Raising a lower bound a few Pauli strings at a time: 4 electrons in 4 orbitals of methanediol with its O1–C and C–O3 bonds stretched to 2.75 Å

Methanediol (CH₄O₂, SMILES OCO, with its heavy atoms numbered from the left), with its O1–C and C–O3 bonds stretched from 1.39 to 2.75 Å. We keep 4 electrons in 4 localized RHF/6-31G* orbitals, and freeze the other 22. Filled in the mean field: 1 = σ(C–O3), 2 = σ(O1–C). Empty: 3 = σ*(O1–C–O3), 4 = p(C).

We keep only the states in which each of the orbital pairs (1, 3) and (2, 4) holds one up and one down electron. Each electron is then a qubit, which is 0 in the first orbital of its pair and 1 in the second. Qubits 1 and 2 are the pairs' up electrons, and 3 and 4 their down electrons. Leaving out states can only raise the energy, so a lower bound for these qubits is not one for the whole active space. In Pauli strings, with rounded coefficients in millihartree and without its constant or any very small terms, H is defined as the average of this sum and its image under the exchange of qubits 1 ↔ 3 and 2 ↔ 4:
−113 X1 − 95 Z1 + 64 X2 − 217 Z2 − 60 X1X2 + 44 X1Z2 + 20 Y1Y2 + 2 Z1Z2 + 154 X1X3 + 79 X1Z3 + 28 Z1Z3 − 40 X1X4 − 11 X1Z4 + 24 Z1X4 − 55 Z1Z4 + 56 X2X4 − 87 X2Z4 + 68 Z2Z4

E₀ is the lowest eigenvalue of this H. Its energy is linear in the moments, the expectation values of Pauli strings. As H is real, we can take the state to be real, so that strings with an odd number of Y's have moment zero. We also average the state over the exchange, so that a string and its image have the same moment. Minimizing ⟨H⟩ over all values of the moments that meet a chosen set of necessary conditions is a semidefinite program, and gives a lower bound (the moment or sum-of-squares hierarchy, or bootstrap).

The conditions that we impose are:
- Box bounds: every moment is within ±1.
- The square O†O has ⟨O†O⟩ ≥ 0 for every real combination O of the operators in a chosen basis, so that their moment matrix ⟨A†B⟩ is positive semidefinite. The basis can hold 1 and any string on one or two qubits, times i if it has an odd number of Y's. Products follow from X² = Y² = Z² = 1, XY = iZ, YZ = iX and ZX = iY. A moment enters the program when it first appears in H or in a condition, so a larger basis can bring new unknowns. So we test a candidate on the known part of its matrix, leaving out the operators whose products with it are new moments.

This H is small enough to diagonalize, so we do that first. To make a trial state, we take the main kets of the exact lowest state, and optimize and round their amplitudes. This trial state, which we don't normalize, gives an upper bound. Its kets give the qubits in order, with Z = 1 on 0 and Z = −1 on 1.
ψ = 50|0000⟩ − 27|0110⟩ − 27|1001⟩ − 26|1010⟩ + 21|1100⟩ + 21|0011⟩ + 12|0100⟩ + 12|0001⟩ − 11|1110⟩ − 11|1011⟩ − 10|0101⟩ − 9|1000⟩ − 9|0010⟩ + 8|1111⟩ + 3|1101⟩ + 3|0111⟩
Its energy is U ≈ −370.360, and its correlation energy, counted from its first ket, is 101. By the gap we mean U minus the lower bound, and by a gain or loss a rise or fall of the lower bound. We also use E₀ to judge our progress and decide when to stop.

We start with these operators in the basis:
Basis: 1, X1, iY1, Z1, X2, iY2, Z2, X3, iY3, Z3, X4, iY4, Z4
The bound is then −476.9.

At each step we look for single operators or small groups that would rule out the current minimizer, and shortlist them, mainly by cheap estimates that use ψ. We try each candidate by solving again, and keep the one that raises the bound most per operator. Those that we show or work through are picked afterwards: the winner, and a sample that favours large gains and violations. Choices are made before rounding, and ties or very near ties are broken arbitrarily. Gains, losses and computed bounds follow from the rounded gaps, so a very small gain or loss shows as zero. Moments, matrix entries, weights and other diagnostics are each rounded from unrounded values, so they can disagree in the last digits, or show as zero when small. Numbers are computed in floating point unless they are called proved. Proved bounds are rounded outwards, and the windows between them come from the printed numbers, as do percentages. By the minimizer we mean the optimal moments, taken near their analytic centre if they aren't unique.

The dual solution is a certificate: it writes ⟨H⟩ as the bound plus nonnegative terms, such as weighted squares. A term's slack is its value in ψ, so the slacks add up to the gap and show where the bound, or ψ, falls short. In a tight certificate, an operator's square can therefore have a large weight only if the operator nearly annihilates ψ. A certificate's split into squares isn't unique, so squares that we quote in different places can come from different splits.

Step 1. The gap is 106.5. We try 51 candidates, and show 10.
(a) The minimizer has ⟨Z2Z4⟩ = −0.52 (0.10 in ψ) and ⟨Z2⟩ = 0.49. For O = Z2 + Z4 − Z2Z4 − 1,
⟨O†O⟩ = 4 + 4⟨Z2Z4⟩ − 8⟨Z2⟩ = 4.00 − 2.08 − 3.92 = −2.00, against 0.46 in ψ.
Adding Z2Z4 would bring in the new moments ⟨X1Z2Z4⟩ and ⟨Z1Z2Z4⟩. It gains 33.3.
(b) The minimizer has ⟨Z1Z3⟩ = −0.84 (0.21 in ψ), ⟨Y1Y3⟩ = 0.70 (0.19 in ψ; coefficient 0 in ⟨H⟩) and ⟨X1X3⟩ = −0.92. For O = iY1 + Z1X3 − 0.9 iY3,
⟨O†O⟩ = 2.81 + 2⟨X1X3⟩ − 1.8⟨Y1Y3⟩ + 1.8⟨Z1Z3⟩ = 2.81 − 1.84 − 1.26 − 1.51 = −1.80, against 1.2 in ψ.
Adding Z1X3 would bring in 4 new moments. It gains 23.4.
Gains from other candidates: iX1Y3 → 19.8; X1Z3 and Z1X3 → 24.3; iY1Z4 → 11.0; iY2Z3 → 4.0; iZ2Y3 → 11.0; X2Z4 → 31.7; Y2Y4 and Z2Z4 → 41.3; iX3Y4 → 9.0.
We keep Z2Z4. The new certificate has Z2Z4 in the square of Z2 + Z4 − 0.96 X2 − 0.58 Z2Z4 + …, with weight 26.

If a square averages to −v at the minimizer, forcing it up to zero should raise the bound by about kv²/2, where k is its stiffness. A new operator often gains more than that, since it allows other squares too. One extra solve gives the stiffness of every square: 1/k = gᵀ(∇²Φ)⁻¹g, where g is the gradient of that average with respect to the independent moments, and Φ = −μ Σ log det is the interior-point solver's barrier, summed over the blocks and scalar inequalities, at the central path's point with μ = gap/200. These estimates can be a poor guide, so we leave them out of a step's table, or its set of worked examples, if that has an estimate far above the gap.

Step 2. The gap is 73.2. We try 51 candidates, and show 11.
Terms with most slack, taking at most one from each block: the square of X1 + X3 − 0.66 X2 − 0.83 + … with weight 47 has 32.
(a) The minimizer has ⟨Z1Z3⟩ = −0.76 (0.21 in ψ), ⟨Y1Y3⟩ = 0.75 (0.19 in ψ; coefficient 0 in ⟨H⟩) and ⟨X1X3⟩ = −0.91. For O = Z1 + Z3 + iX1Y3 + iY1X3,
⟨O†O⟩ = 4 + 4⟨Z1Z3⟩ − 4⟨Y1Y3⟩ + 4⟨X1X3⟩ = 4.00 − 3.04 − 3.00 − 3.64 = −5.68, against 0.73 in ψ.
Adding iX1Y3 and iY1X3 would bring in the new moments ⟨X1Y2Y3⟩ and ⟨Y1Y2X3⟩, and give the enlarged matrix the lowest eigenvalue −1.5, whose eigenvector's square has stiffness 20, which suggests a gain of 23. They gain 19.2, and separately they gain 16.4 and 16.4.
(b) For O = iY3 + X1Z3 − 0.9 iY1,
⟨O†O⟩ = 2.81 + 2⟨X1X3⟩ − 1.8⟨Y1Y3⟩ + 1.8⟨Z1Z3⟩ = 2.81 − 1.82 − 1.35 − 1.37 = −1.73, against 1.2 in ψ.
Adding X1Z3 would bring in 5 new moments, and give eigenvalue −0.72 and stiffness 70, so we expect 18. It gains 17.3.
Gains from other candidates: iX1Y3 → 16.4; X1Z3 and Z1X3 → 17.5; Y1Y3 and Z1Z3 → 11.2; iY1Z3 and iZ1Y3 → 14.4; Z1X3 → 17.3; Y2Y4 → 8.0; X3X4 → 1.4; iY3X4 → 6.0; Y3Y4 → 2.6.
We keep X1Z3.

Step 3. The gap is 55.9. We try 50 candidates, and show 10.
(a) The minimizer has ⟨Z1Z4⟩ = 0.61 (0.37 in ψ) and ⟨X1X3⟩ = −0.87. For O = iY3 + 0.8 X1Z3 + 0.6 Z2X3,
⟨O†O⟩ = 2 + 1.6⟨X1X3⟩ − 1.2⟨Z1Z4⟩ = 2.000 − 1.392 − 0.732 = −0.124, against 0.21 in ψ.
Adding Z2X3 would bring in the new moments ⟨X1Z2X3⟩ and ⟨X1X2Z4⟩, and give eigenvalue −0.37 and stiffness 290, so we expect 20. It gains 12.9.
(b) The minimizer has ⟨X1Z4⟩ = 0.57 (0.28 in ψ; coefficient −11 in ⟨H⟩, counting every term with this moment), ⟨Z2⟩ = 0.52 and ⟨X1Z2Z4⟩ = −0.13. For O = X1 − Z4 − X1Z2 + Z2Z4,
⟨O†O⟩ = 4 − 4⟨X1Z4⟩ − 4⟨Z2⟩ + 4⟨X1Z2Z4⟩ = 4.00 − 2.28 − 2.08 − 0.52 = −0.88, against 0.63 in ψ.
Adding X1Z2 would bring in the new moments ⟨X1Z2X3⟩ and ⟨X1Z2X4⟩, and give eigenvalue −0.47 and stiffness 120, so we expect 13. It gains 15.4.
Gains from other candidates: iY1X2 → 3.1; Z1Z2, Z1X3 and X3Z4 → 18.0; Z1X3 → 0.2; Z1Z4 → 8.5; X2X3 → 2.3; X2Z3 → 3.6; iY2Z4 → 3.3; X3Z4 → 9.6.
We keep X1Z2.

Step 4. The gap is 40.5. We try 50 candidates, and show 10.
(a) The minimizer has ⟨Z1X4⟩ = −0.63 (−0.09 in ψ; coefficient 24 in ⟨H⟩) and ⟨X1X3⟩ = −0.85. For O = Z3 + 0.8 iX1Y3 + 0.6 X2,
⟨O†O⟩ = 2 + 1.6⟨X1X3⟩ + 1.2⟨Z1X4⟩ = 2.000 − 1.360 − 0.756 = −0.116, against 0.54 in ψ.
Adding iX1Y3 would bring in the new moments ⟨X1Y2Y3⟩ and ⟨Y1Y2X3⟩, and give eigenvalue −0.29 and stiffness 120, so we expect 5.0. It gains 7.3.
(b) The minimizer has ⟨Z1Z4⟩ = 0.43. For O = X1Z3 + 0.7 iY3 + 0.5 X1X2 − 0.4 X1Z2,
⟨O†O⟩ = 1.9 + 1.4⟨X1X3⟩ + ⟨Z1X4⟩ − 0.8⟨Z1Z4⟩ = 1.90 − 1.19 − 0.63 − 0.34 = −0.26, against 0.33 in ψ.
Adding X1X2 would bring in the new moments ⟨X1X2X3⟩, ⟨X1X2X4⟩ and ⟨X1X2Z4⟩, and give eigenvalue −0.25 and stiffness 230, so we expect 7.2. It gains 9.1.
Gains from other candidates: X1X3 → 7.2; iY1X3 → 7.0; Z1X3 and X2X3 → 8.7; X2X3 → 7.8; Z2X3 → 3.1; Y2Y4 → 6.6; Z2X4 → 7.1; iZ2Y4 → 2.7.
We keep X1X2. The new certificate has X1X2 in the square of X1Z3 + 0.91 iY3 − 0.62 X1Z2 + 0.35 X1X2 + …, with weight 28, and its cross terms with X1X2 supply 20 of the coefficient 24 of ⟨Z1X4⟩ in ⟨H⟩.

Step 5. The gap is 31.4. We try 48 candidates, and show 8.
Terms with most slack: the square of Z4 − 0.92 X2 − 0.73 X4 − 0.72 Z2Z4 + … with weight 30 has 14.
The off-diagonal moments that lower the minimizer's energy most, relative to ψ, are ⟨X1X4⟩ = −0.27 (−0.73 in ψ; coefficient −40 in ⟨H⟩), ⟨X1⟩ = 0.08 (−0.07 in ψ; coefficient −113 in ⟨H⟩), ⟨X2⟩ = 0.10 (0.22 in ψ; coefficient 64 in ⟨H⟩) and ⟨X2Z4⟩ = 0.43 (0.36 in ψ; coefficient −87 in ⟨H⟩).
add | lowest eigenvector of the enlarged matrix | eigenvalue −v | eigenvector's square in ψ | k | kv²/2 | gain
iX1Y2 | 0.5 iX1Y2 + 0.5 X1X2 − 0.4 iY2 + 0.3 Z2Z4 + … | −0.083 | 0.20 | 75 | 0.3 | 0.6
iY1Z4 | 0.5 X1 + 0.5 X3 − 0.4 X4 + 0.3 iY1Z4 + … | −0.021 | 0.11 | 1100 | 0.2 | 0.5
Z1Z4 | 0.5 X3 − 0.5 Z1Z4 + 0.4 X1 + 0.3 iY1 + … | −0.084 | 0.23 | 270 | 1.0 | 1.3
X2X3 | 0.5 X2X3 + 0.5 X4 + 0.5 X1X2 − 0.3 X3 + … | −0.29 | 0.18 | 28 | 1.2 | 2.5
iY2X3, Z2X3, iY2X4 | 0.5 iY2X4 + 0.4 Z2X3 + 0.4 X1Z2 + 0.3 Z2 + … | −0.29 | 0.20 | 49 | 2.1 | 9.7
X2Z4 | 0.5 X2 − 0.4 X2Z4 − 0.3 Z2 + 0.4 + … | −0.14 | 0.068 | 490 | 4.8 | 8.6
Z2X4 | 0.5 X4 − 0.4 Z2X4 − 0.3 Z4 + 0.3 + … | −0.14 | 0.088 | 460 | 4.5 | 8.1
X3X4 | 0.5 X1Z3 + 0.5 iY3 + 0.3 X2 + 0.3 X3X4 + … | −0.012 | 0.18 | 240 | <0.1 | 0.0
We keep X2Z4. The new certificate has X2Z4 in the square of X2 − 0.72 Z4 + 0.69 Z2Z4 − 0.47 X2Z4 + …, with weight 37, and its cross terms with X2Z4 supply 25 of the coefficient 64 of ⟨X2⟩ in ⟨H⟩.

Step 6. The gap is 22.77. We try 50 candidates, and show 10.
Off the diagonal, the energy is lowered most by ⟨X1⟩ = 0.10 (−0.07 in ψ; coefficient −113 in ⟨H⟩), ⟨X1X4⟩ = −0.29 (−0.73 in ψ; coefficient −40 in ⟨H⟩), ⟨X2Z4⟩ = 0.41 (0.36 in ψ; coefficient −87 in ⟨H⟩) and ⟨Z1X4⟩ = −0.20 (−0.09 in ψ; coefficient 24 in ⟨H⟩).
add | eigenvector | −v | in ψ | k | kv²/2 | gain
iY1Z2, iZ2Y3 | 0.7 X3 + 0.4 iZ2Y3 + 0.4 X1 + 0.3 iY1Z2 + … | −0.10 | 0.14 | 280 | 1.4 | 3.12
X1X3 | 0.5 X1X3 − 0.4 X3 + 0.3 Z2 − 0.3 X1 + … | −0.27 | 0.053 | 140 | 5.1 | 8.16
iX1Y3 | 0.5 Z3 + 0.5 iX1Y3 − 0.4 iY3 − 0.4 X1Z3 + … | −0.15 | 0.20 | 86 | 1.0 | 1.32
iY1Z3 | 0.6 X1Z3 + 0.5 iY3 + 0.3 iY1Z3 − 0.2 X1 + … | −0.075 | 0.18 | 340 | 1.0 | 1.32
X2X3, iX2Y3, iY3Z4 | 0.5 X2X3 − 0.4 X3 − 0.4 iY3Z4 + 0.3 X1X2 + … | −0.28 | 0.10 | 28 | 1.1 | 3.43
Z2Z3 | 0.5 X3 + 0.5 X1 − 0.4 Z2Z3 + 0.3 Z3 + … | −0.042 | 0.15 | 350 | 0.31 | 0.67
iY2X4 | 0.6 Z2 + 0.4 Z4 + 0.4 iY2X4 − 0.4 + … | −0.085 | 0.11 | 110 | 0.40 | 1.13
iX3Y4 | 0.5 X2Z4 + 0.5 iY4 − 0.4 Z2Z4 − 0.2 iX3Y4 + … | −0.0064 | 0.11 | 350 | 0.01 | 0.04
iY3X4 | 0.6 X1Z3 + 0.5 iY3 − 0.4 X3 − 0.2 iY3X4 + … | −0.023 | 0.11 | 430 | 0.11 | 0.29
Z3Z4 | 0.6 X2 + 0.5 iY2 + 0.5 Z3Z4 + 0.2 X4 + … | −0.13 | 0.18 | 44 | 0.37 | 0.88
We keep X1X3.

Step 7. The gap is 14.61. We try 50 candidates, and show 10.
Terms with most slack: the square of X2 − Z4 − 0.94 X1Z2 + 0.78 Z2Z4 + … with weight 19 has 6.1.
Off the diagonal, the energy is lowered most by ⟨X1X4⟩ = −0.40 (−0.73 in ψ; coefficient −40 in ⟨H⟩), ⟨Z1X4⟩ = −0.23 (−0.09 in ψ; coefficient 24 in ⟨H⟩), ⟨X2⟩ = 0.17 (0.22 in ψ; coefficient 64 in ⟨H⟩) and ⟨X1Z4⟩ = 0.34 (0.28 in ψ; coefficient −11 in ⟨H⟩).
add | eigenvector | −v | in ψ | k | kv²/2 | gain
Z1Z2 | 0.5 X1Z2 + 0.4 Z1Z2 − 0.3 Z2Z4 − 0.3 X1Z3 + … | −0.067 | 0.048 | 130 | 0.29 | 2.38
Z1Z4 | 0.4 X1 + 0.4 X3 − 0.3 Z1Z4 + 0.4 + … | −0.067 | 0.041 | 800 | 1.8 | 2.46
Z1X3 | 0.5 X1Z3 + 0.5 iY3 − 0.5 Z1X3 − 0.5 iY1 + … | −0.13 | 0.023 | 510 | 4.3 | 2.46
X1Z4 | 0.6 X1Z4 + 0.5 Z2Z4 − 0.3 X1Z2 − 0.3 + … | −0.093 | 0.15 | 210 | 0.91 | 1.47
X2X3 | 0.4 X2X3 − 0.4 X1X3 + 0.3 X1X2 − 0.3 + … | −0.049 | 0.048 | 520 | 0.62 | 1.52
iY2X3 | 0.6 X2 + 0.5 iY2 + 0.3 iY2X3 − 0.3 X1X2 + … | −0.040 | 0.057 | 1100 | 0.88 | 1.33
Z2X3 | 0.6 Z2X3 + 0.4 Z2 − 0.4 X3 − 0.4 + … | −0.081 | 0.083 | 340 | 1.1 | 2.43
iZ2Y3 | 0.5 X3 + 0.4 X1 + 0.3 iZ2Y3 + 0.4 + … | −0.055 | 0.041 | 680 | 1.0 | 0.79
iZ2Y4 | 0.5 Z4 − 0.4 Z2Z4 − 0.3 iZ2Y4 − 0.3 + … | −0.029 | 0.013 | 1100 | 0.46 | 0.63
X3X4 | 0.4 X4 − 0.4 Z4 − 0.4 X1Z2 − 0.2 X3X4 + … | −0.012 | 0.045 | 280 | 0.02 | 0.13
We keep Z1Z4. The new certificate has Z1Z4 in the square of iY3 + 0.98 X1Z3 + 0.76 Z1Z4 − 0.48 iY1 − 1.03 + …, with weight 10, and its cross terms with Z1Z4 supply −7.3 of the coefficient −11 of ⟨X1Z4⟩ in ⟨H⟩.

Step 8. The gap is 12.15. We try 50 candidates, and show 9.
add | eigenvector | −v | in ψ | k | kv²/2 | gain
iX1Y2 | 0.6 X2 + 0.4 iY2 − 0.4 iX1Y2 + 0.3 X4 + … | −0.050 | 0.059 | 400 | 0.50 | 0.90
Z1Z2 | 0.4 X1Z2 + 0.4 Z1Z2 − 0.3 X1Z3 + 0.3 X4 + … | −0.072 | 0.078 | 370 | 1.0 | 2.47
Y1Y3 | 0.5 iY3 + 0.5 X1Z3 + 0.2 Y1Y3 − 0.4 + … | −0.040 | 0.037 | 1300 | 1.0 | 1.34
Y1Y3, Z1Z3 | 0.5 Z1Z3 − 0.4 Y1Y3 + 0.4 X1X3 + 0.5 + … | −0.15 | 0.023 | 200 | 2.3 | 2.05
Z1X3 | 0.5 X1Z3 − 0.5 Z1X3 − 0.5 iY1 + 0.4 iY3 + … | −0.12 | 0.042 | 250 | 1.8 | 2.01
X1X4 | 0.4 X1X3 − 0.4 X1X2 − 0.3 X1X4 + 0.4 + … | −0.050 | 0.026 | 630 | 0.79 | 2.30
X1Z4 | 0.5 X1Z4 + 0.5 Z2Z4 − 0.3 X1 − 0.4 + … | −0.11 | 0.13 | 130 | 0.79 | 1.60
iY2Z4 | 0.5 X2Z4 − 0.4 X2 + 0.4 iY2Z4 − 0.3 iY2 + … | −0.072 | 0.031 | 400 | 1.0 | 2.39
Z2X4 | 0.5 Z2Z4 − 0.4 Z4 − 0.3 X2Z4 − 0.3 Z2X4 + … | −0.019 | 0.013 | 680 | 0.12 | 0.45
We keep Z1Z2. The new certificate has Z1Z2 in the square of X1Z3 − 0.96 X1Z2 + 0.8 Z2 − 0.56 Z1Z2 + 0.38 X1X2 + …, with weight 16, and its cross terms with Z1Z2 supply 6.7 of the coefficient 20 of ⟨Y1Y2⟩ in ⟨H⟩.

Step 9. The gap is 9.68. We try 48 candidates, and show 8.
Terms with most slack: the square of X2 − 0.85 Z2 + 0.63 X4 − 0.57 Z4 + … with weight 39 has 4.1.
add | eigenvector | −v | in ψ | k | kv²/2 | gain
iX1Y2 | 0.6 X2 + 0.4 iY2 − 0.4 iX1Y2 + 0.3 X4 + … | −0.047 | 0.056 | 340 | 0.38 | 0.63
iX1Y3 | 0.5 Z3 + 0.4 X1Z3 + 0.4 iY3 + 0.4 iX1Y3 + … | −0.045 | 0.085 | 330 | 0.33 | 0.60
Z1Z3 | 0.5 X1X3 + 0.5 X1Z3 − 0.3 X1Z2 + 0.2 Z1Z3 + … | −0.044 | 0.052 | 770 | 0.75 | 1.14
X1Z4 | 0.5 X1Z4 + 0.5 Z2Z4 − 0.3 X1 − 0.4 + … | −0.10 | 0.15 | 150 | 0.75 | 0.72
iY2X3 | 0.6 X2 + 0.4 iY2 + 0.3 iY2X3 + 0.3 X4 + … | −0.059 | 0.064 | 530 | 0.92 | 1.57
Z2X3 | 0.6 Z2X3 − 0.4 X3 + 0.3 X1Z2 + 0.3 Z1Z2 + … | −0.10 | 0.15 | 160 | 0.80 | 1.87
X2X4 | 0.4 X2X4 − 0.4 Z2 + 0.3 X1Z2 + 0.7 + … | −0.067 | 0.026 | 320 | 0.72 | 2.52
iY2Z4 | 0.5 X2Z4 − 0.5 X2 + 0.4 iY2Z4 − 0.3 iY2 + … | −0.066 | 0.017 | 390 | 0.85 | 2.17
We keep X2X4.

Step 10. The gap is 7.16. We try 49 candidates, and show 10.
Terms with most slack: the square of iY3 + 0.93 X1Z3 − 0.72 X1Z2 + 0.68 X1 + … with weight 18 has 3.2.
add | eigenvector | −v | in ψ | k | kv²/2 | gain
iX1Y3 | 0.5 Z3 + 0.5 iX1Y3 − 0.4 X2X4 + 0.3 X2 + … | −0.10 | 0.093 | 190 | 1.0 | 0.99
iY1X3 | 0.5 Z1 + 0.5 iY1X3 − 0.4 X2X4 + 0.3 X4 + … | −0.10 | 0.10 | 170 | 0.85 | 1.13
Z1X3 | 0.5 X1Z3 + 0.5 iY3 − 0.4 iY1 − 0.4 Z1X3 + … | −0.067 | 0.027 | 370 | 0.83 | 1.24
iZ1Y3 | 0.4 iY3 + 0.4 X1Z3 − 0.1 iZ1Y3 + 0.5 + … | −0.016 | 0.063 | 3000 | 0.38 | 0.27
iX1Y4 | 0.5 X1 + 0.5 X3 − 0.4 iY4 − 0.2 iX1Y4 + … | −0.012 | 0.031 | 3800 | 0.27 | 0.50
X2X3 | 0.4 X2X3 + 0.3 X4 − 0.3 X2X4 − 0.4 + … | −0.053 | 0.049 | 480 | 0.67 | 1.15
X2Z3 | 0.4 X4 − 0.3 X3 − 0.3 X2Z3 − 0.5 + … | −0.034 | 0.065 | 490 | 0.28 | 0.54
iY2X3 | 0.3 X2 + 0.3 iY2 + 0.2 iY2X3 + 0.7 + … | −0.016 | 0.027 | 3700 | 0.47 | 0.97
Z2X3 | 0.5 Z2X3 + 0.5 X1Z2 + 0.3 Z1Z2 − 0.3 X3 + … | −0.061 | 0.071 | 360 | 0.67 | 2.18
iZ2Y4 | 0.4 iY4 + 0.3 X2Z4 − 0.3 X1 − 0.3 iZ2Y4 + … | −0.026 | 0.038 | 790 | 0.27 | 0.68
We keep Z2X3.

Step 11. The gap is 4.98. We try 48 candidates.
Terms with most slack: the square of X1Z2 − 0.72 X1Z3 + 0.59 Z2X3 + 0.48 Z1Z2 + … with weight 37 has 3.0.
As a check, we then solve for each operator not yet in the basis, with these gains: iX1Y2 → 0.13; iY1X2 → 0.48; Y1Y2 → 0.28; iY1Z2 → 0.28; Z1X2 → 0.51; iZ1Y2 → 0.17; iX1Y3 → 0.58; iY1X3 → 0.70; Y1Y3 → 0.39; iY1Z3 → 0.18; Z1X3 → 0.84; iZ1Y3 → 0.10; Z1Z3 → 0.38; X1X4 → 0.80; iX1Y4 → 0.14; X1Z4 → 0.25; iY1X4 → 0.17; Y1Y4 → 0.30; iY1Z4 → 0.15; Z1X4 → 0.64; iZ1Y4 → 0.00; X2X3 → 1.47; iX2Y3 → 0.18; X2Z3 → 0.19; iY2X3 → 0.45; Y2Y3 → 0.60; iY2Z3 → 0.09; iZ2Y3 → 0.09; Z2Z3 → 0.56; iX2Y4 → 0.31; iY2X4 → 0.75; Y2Y4 → 0.03; iY2Z4 → 0.45; Z2X4 → 0.40; iZ2Y4 → 0.54; X3X4 → 0.08; iX3Y4 → 0.06; X3Z4 → 0.36; iY3X4 → 0.30; Y3Y4 → 0.01; iY3Z4 → 0.09; Z3X4 → 0.38; iZ3Y4 → 0.00; Z3Z4 → 0.14.
The best of these is also the best of our candidates. We keep X2X3. The new certificate has X2X3 in the square of X1Z2 + 0.74 Z2X3 − 0.52 X2X3 + 0.56 + …, with weight 20, and its cross terms with X2X3 supply −12 of the coefficient −40 of ⟨X1X4⟩ in ⟨H⟩.

In tables, O combines the new operators, and perhaps some already in the basis, so that its square has a negative average at the minimizer.

Steps 12 to 18, showing only what we keep:
step | gap | add | O | ⟨O†O⟩ | in ψ | gain
12 | 3.51 | Z1X3, iZ1Y3 | iY3 − Z1X3 − 0.8 iY1 + 0.8 X1Z3 + 0.5 X3 − 0.5 iZ1Y3 | −0.19 | 0.092 | 1.61
13 | 1.902 | iZ2Y4 | (no short one found with round coefficients and a sizeable violation) | – | – | 0.455
14 | 1.447 | iY3X4 | (no short one found with round coefficients and a sizeable violation) | – | – | 0.390
15 | 1.057 | Z2Z3 | (no short one found with round coefficients and a sizeable violation) | – | – | 0.454
16 | 0.603 | iZ1Y4 | (no short one found with round coefficients and a sizeable violation) | – | – | 0.210
17 | 0.393 | iY3Z4 | (no short one found with round coefficients and a sizeable violation) | – | – | 0.142
18 | 0.251 | iX1Y4 | (no short one found with round coefficients and a sizeable violation) | – | – | 0.120

With 19 operators added, the bound is −370.491 and the gap is 0.131. We stop here, because little is left to gain in this way.

Putting every allowed operator into the basis would leave a gap of 0.044.

A cheaper search takes the candidate with the highest score per operator at each step, without trying the others. Let −v be the lowest eigenvalue that the candidate's block would have at the minimizer, and s the average in ψ of that eigenvector's square. From the same start, each score picks up to 13 operators, and stops sooner if it finds no candidate that fits. These are its picks, and the gap after each:
By the violation v: X1Z3 and Z1X3 → 82.2; iY2Z4 and iZ2Y4 → 63.7; Z2Z4 → 40.7; X1X4 → 38.5; X3Z4 → 21.40; X1X3 → 11.98; X3X4 → 7.07; Z1Z4 → 4.33; Z3Z4 → 2.978; iY1Z3 → 2.283; X1Z4 → 1.716.
By the relative violation v/(v + s): Z2Z4 → 73.2; iX1Y3 → 56.8; X1X3 → 42.3; iY1X3 → 40.0; Y2Y4 → 34.7; X1Z4 → 28.58; iX3Y4 → 14.31; X2X4 → 10.77; Z2X4 → 6.73; X2Z4 → 6.35; Z1X3 → 5.52; Z1Z4 → 4.32; Y1Y3 → 3.91.
By their product v²/(v + s): X1Z3 and Z1X3 → 82.2; iY2Z4 and iZ2Y4 → 63.7; Z2Z4 → 40.7; X1Z2 → 29.29; X1X4 → 21.68; X1X3 → 13.69; X1X2 → 7.15; iY1Z3 → 6.34; Z1Z4 → 4.12; Y1Y4 → 3.50; iX2Y4 → 2.965.
By the estimate kv²/2, capped at gap × v/(v + s): Z2Z4 → 73.2; X1X3 → 59.1; Z1Z4 → 41.9; X3Z4 → 32.1; Z2X4 → 23.92; iY1X3 → 14.26; iX3Y4 → 11.61; iY3Z4 → 9.52; X2Z4 → 8.29; iY2Z4 → 6.39; iZ2Y3 → 5.39; Z3X4 → 4.85; Z1X3 → 3.94.
The search above left 1.902 after 13 operators.

The sum-of-squares certificate for the conditions that we chose, rounded to rational numbers and verified in exact arithmetic, proves E₀ ≥ −370.491. These are some of its main squares:
weight | operator | slack
35 | X1Z2 + 0.8 Z2X3 − 0.44 X1 + 0.51 + … | 0.047
30 | Z2 − 0.58 X2 − 0.52 Z2Z4 − 0.92 + … | 0.037
18 | X1X3 − 0.76 X1 − 0.57 iY1 + 1.26 + … | 0.020
8.2 | iY3 + 0.77 X1Z3 + 0.77 X3 − 0.46 Z1X3 + … | 0.014
5.2 | Z2Z4 − 0.89 iY4 − 0.81 Z4 + 0.78 iY1 + … | 0.013

With the trial state, we have proved −370.491 ≤ E₀ ≤ −370.359, a window of 0.132, or 0.13% of ψ's correlation energy. Our earlier diagonalization gave E₀ ≈ −370.403, so the lower bound is off by 0.088 and the upper by 0.044.